Local energies of the spin-(½, 1) XXZ bond-alternating chain with single-ion anisotropy

Each cell n ∈ ℤ has spins aₙ and bₙ of lengths ½ and 1 (ħ = 1), and

H = Σₙ [aˣₙbˣₙ + aʸₙbʸₙ + 0.5 aᶻₙbᶻₙ + 2 (bˣₙaˣₙ₊₁ + bʸₙaʸₙ₊₁) + bᶻₙaᶻₙ₊₁ − 0.25 (bᶻₙ)²].

Bound the ground-state energy per cell, e, by Barta's inequality with Jastrow functions.

Bounds are rounded outwards (lower ones down, upper ones and ⟨H⟩ up), but values after ≈ are rounded to the nearest. Gaps come from the printed bounds.

Turning every aₙ by π about z leaves no positive off-diagonal element. The ground state is then nonnegative, so for any ψ > 0, e is an average of the local energy Hψ/ψ per cell over configurations, and at least its minimum. For spins of length s and z component m, put ψ = φ Π √binomial(2s, s + m). A step from m to m ± 1 then contributes s ∓ m in place of a square root. A pattern lists the sites in the order a₁, b₁, a₂, … and repeats. In patterns, +, 0 and − are m = 1, 0 and −1.

For φ = 1 the local energy is 0.5 on ↑+, −1.5 on ↑0, −4 on ↑−, −0.5 on ↑+↑0, −2.5 on ↑+↓− and −2.75 on ↑0↑−, and a search of all patterns finds nothing lower than −4.

For φ = Πₙ u^((bᶻₙ)²), lowering aᶻₙ and raising bᶻₙ multiplies φ by u^(2bᶻₙ + 1); lowering bᶻₙ and raising aᶻₙ₊₁, by u^(−2bᶻₙ + 1) (with the values before the move).

pattern | local energy | at u = 7/4
↑+ | 0.5 | 0.5000
↑0 | −1.5u | −2.6250
↑− | −1 − 3u⁻¹ | −2.7143
↑+↑0 | 0.25 − 0.75u | −1.0625
↑0↑− | −0.5 − 1.5u⁻¹ − 0.75u | −2.6696

Each piece of the local energy depends on at most two consecutive spins, so a configuration is a path through overlapping words, and the lowest is a cycle. The table shows a few, including the lowest from a search of them all, the pattern ↑−, so e ≥ −19/7 ≈ −2.7143.

For φ = Πₙ u^(2 aᶻₙbᶻₙ) v^((bᶻₙ)²) w^(2 bᶻₙaᶻₙ₊₁), lowering aᶻₙ and raising bᶻₙ multiplies φ by u^(−2bᶻₙ − 1) v^(2bᶻₙ + 1) w^(−2bᶻₙ₋₁ + 2aᶻₙ₊₁); lowering bᶻₙ and raising aᶻₙ₊₁, by u^(−2aᶻₙ + 2bᶻₙ₊₁) v^(−2bᶻₙ + 1) w^(2bᶻₙ − 1).

pattern | local energy | at u = 10/11, v = 25/24, w = 13/18
↑+ | 0.5 | 0.5000
↑0 | −0.5u⁻¹vw − uvw⁻¹ | −1.7250
↑− | −1 − uv⁻¹w³ − 2u³v⁻¹w | −2.3706
↑+↑0 | 0.25 − 0.75u⁻¹vw⁻¹ | −0.9399
↑+↓− | −0.5 − 2u⁻³v⁻¹w | −2.3457
↑0↓0 | −1.5u⁻¹vw⁻¹ | −2.3798
↑−↓+ | −uv⁻¹w⁻³ | −2.3167

With words of four spins, the search finds no cycle below the pattern ↑0↓0, so e ≥ −495/208 ≈ −2.3798.

A matrix-product state of bond dimension 32 gives e ≤ −2.143. Each row below optimizes one factor for every product of z components of its type and of even degree. Distances count places in the order above. The factors printed above were simplified, so a row of the same type can do better. A gap is the distance to −2.143 as a fraction of that bound's depth below the infinite-temperature energy of −1/6.

products | factors | e ≥ | gap | some lowest patterns | ⟨H⟩ in ψ | time
one site | 1 | −2.680 | 27% | ↑0, ↑− | −1.469 | 0.01 s
pairs, distance ≤ 1 | 3 | −2.370 | 11% | ↑−, ↑+↓−, ↑0↓0 | −2.020 | 0.01 s
pairs, distance ≤ 2 | 5 | −2.239 | 4.9% | ↑−, ↓+, ↑+↓− | −2.043 | 0.02 s
pairs, distance ≤ 3 | 7 | −2.225 | 4.1% | ↑−, ↓+, ↑+↓− | −2.080 | 0.03 s
pairs, distance ≤ 4 | 9 | −2.204 | 3.1% | ↑−, ↓+, ↑0↓0 | −2.084 | 0.2 s
degree ≤ 4, distance ≤ 2 | 9 | −2.217 | 3.7% | ↑−, ↓+, ↑+↓− | −2.067 | 0.04 s
degree ≤ 4, distance ≤ 3 | 19 | −2.184 | 2.1% | ↑0↓+↓0, ↑+↑−↓−↓+, ↑0↑0↓0↓0 | −2.112 | 0.2 s

So local energies and that state give −2.184 ≤ e ≤ −2.143. The lower bound comes from the optimized factors of the row “degree ≤ 4, distance ≤ 3”, by a separate certificate that is not printed. For comparison, locally translation-invariant density matrices on seven spins give e ≥ −2.158 (1 s), a gap of 0.015, which is 2.7 times narrower than the 0.041 of local energies. Altogether, with those density matrices, −2.158 ≤ e ≤ −2.143.